Weighted Anderson clusters for the spin-½ Heisenberg bond-alternating chain with four-spin exchange

Each cell n ∈ ℤ has spins aₙ and bₙ of length ½ (ħ = 1), and

H = Σₙ [aₙ·bₙ + 2 [bₙ·aₙ₊₁ + (aₙ·bₙ)(aₙ₊₁·bₙ₊₁) + (bₙ·aₙ₊₁)(bₙ₊₁·aₙ₊₂)]].

Bound the ground-state energy per cell, e, by sharing each coupling among its copies in a finite cluster, equally and then optimally.

Gaps come from the printed, rounded bounds.

If the translates of K add up to H, then e is at least K's lowest level. All bounds are verified and rounded outwards. On the consecutive sites a₁, b₁, a₂, b₂, a₃ (written a₁…a₃), equal shares give

K = (1/2) (a₁·b₁ + a₂·b₂) + b₁·a₂ + b₂·a₃ + 2 [(a₁·b₁)(a₂·b₂) + (b₁·a₂)(b₂·a₃)].

The sectors of K begin at −1.310 for total spin ½ (5 multiplets), −1.272 for 3/2 (4) and 1 for 5/2 (1). So e ≥ −1.310.

The lowest multiplet has ⟨a₁·b₁⟩ = −0.69 and ⟨a₂·b₂⟩ = 0.20; ⟨b₁·a₂⟩ = 0.10 and ⟨b₂·a₃⟩ = −0.65. To first order, moving part of a positive coupling to a copy with a higher mean raises the level. Optimizing and rounding gives

K = 0.47 a₁·b₁ + 0.53 a₂·b₂ + b₁·a₂ + b₂·a₃ + 2 (a₁·b₁)(a₂·b₂) + 2 (b₁·a₂)(b₂·a₃).

The sectors of K begin at −1.2831 for total spin ½, −1.2841 for 3/2 and 1 for 5/2. So e ≥ −1.285. This cluster's −1.284 in the table below uses the shares before rounding.

Matrix-product states of bond dimension χ give e ≤ −1.034 (χ = 2), −1.062 (χ = 4), −1.071 (χ = 8) and −1.073 (χ = 16 to 48). For 13 of the 20 clusters tried, picked by their results, the table has the lower bound with equal shares, that level's total spin, and the bound with optimized shares. A gap is the distance to −1.073 as a fraction of |e| ≈ 1.073.

cluster | spins | states | equal shares | total spin | gap | optimized | gap | time
a₁…a₃ | 5 | 32 | −1.310 | ½ | 22% | −1.284 | 20% | 0.01 s
a₁…b₃ | 6 | 64 | −1.312 | 1 | 22% | −1.228 | 14% | 0.02 s
a₁…a₄ | 7 | 128 | −1.419 | 3/2 | 32% | −1.182 | 10% | 0.04 s
b₁…a₅ | 8 | 256 | −1.222 | 2 | 14% | −1.153 | 7.5% | 0.07 s
a₁…a₅ | 9 | 512 | −1.243 | 3/2 | 16% | −1.135 | 5.8% | 0.3 s
a₁…b₅ | 10 | 1024 | −1.238 | 2 | 15% | −1.122 | 4.6% | 0.6 s
a₁…a₆ | 11 | 2048 | −1.273 | 5/2 | 19% | −1.118 | 4.2% | 2 s
b₁…b₆ | 11 | 2048 | −1.273 | 5/2 | 19% | −1.118 | 4.2% | 1 s
a₁…b₆ | 12 | 4096 | −1.265 | 3 | 18% | −1.113 | 3.7% | 2 s
b₁…a₇ | 12 | 4096 | −1.192 | 2 | 11% | −1.107 | 3.2% | 2 s
a₁…a₇ | 13 | 8192 | −1.208 | 5/2 | 13% | −1.103 | 2.8% | 4 s
a₁…b₇ | 14 | 16384 | −1.203 | 3 | 12% | −1.099 | 2.4% | 8 s
b₁…a₈ | 14 | 16384 | −1.217 | 3 | 13% | −1.099 (unconverged) | 2.4% | 9 s

So −1.099 ≤ e ≤ −1.073. The lower bound comes from the row a₁…b₇, by a separate certificate that is not printed. Optimized, a₁…a₄ already beats the −1.192 of twelve spins with equal shares. On b₁…b₆ optimizing gains 0.155. With the rest kept equal, reweighting aₙ·bₙ alone recovers 1% of the unrounded gain; bₙ·aₙ₊₁ alone, 65%; (aₙ·bₙ)(aₙ₊₁·bₙ₊₁) and (bₙ·aₙ₊₁)(bₙ₊₁·aₙ₊₂) alone, 24% (separate gains need not add up).

On a₁…b₇, the rounded shares below, listed from left to right, prove e ≥ −1.105. This cluster's −1.099 in the table above uses the shares before rounding. At the optimum, some state of the lowest level gives all copies of a term one mean. The means are uncertified.

term | copies' means at equal shares | new shares | common mean at the optimum | trial state
aₙ·bₙ | −0.40, 0.05, −0.43, 0.06, −0.43, 0.05, −0.40 | 0.02, 0.1, 0.24, 0.28, 0.24, 0.1, 0.02 | −0.180 | −0.177
bₙ·aₙ₊₁ | −0.51, −0.09, −0.31, −0.31, −0.09, −0.51 | 0.12, 0.36, 0.52, 0.53, 0.35, 0.12 | −0.247 | −0.243
(aₙ·bₙ)(aₙ₊₁·bₙ₊₁) | −0.11, −0.09, −0.10, −0.10, −0.09, −0.11 | 0.13, 0.33, 0.54, 0.54, 0.33, 0.13 | −0.095 | −0.088
(bₙ·aₙ₊₁)(bₙ₊₁·aₙ₊₂) | −0.06, −0.16, −0.03, −0.16, −0.06 | 0.25, 0.46, 0.58, 0.46, 0.25 | −0.117 | −0.117

Periodic rings have the uncertified energies per cell −1.0889 for 6 cells (inside [−1.099, −1.073]), −1.0772 for 7 (inside) and −1.0752 for 8 (inside).

With coupling J on (aₙ·bₙ)(aₙ₊₁·bₙ₊₁) and (bₙ·aₙ₊₁)(bₙ₊₁·aₙ₊₂), the cluster a₁…a₃ has these rounded best shares. The upper bounds use χ ≤ 16.

J | equal-share bound | shares of aₙ·bₙ | bₙ·aₙ₊₁ | e ≥ | e ≤
0.5 | −1.335 | 0.4, 0.6 | 1.4, 0.6 | −1.298 | −1.283
1 | −1.179 | 0.25, 0.75 | 1, 1 | −1.091 | −1.035
3 | −1.598 | 0.491, 0.509 | 0.987, 1.013 | −1.597 | −1.303
4 | −1.924 | 0.5, 0.5 | 0.98, 1.02 | −1.916 | −1.549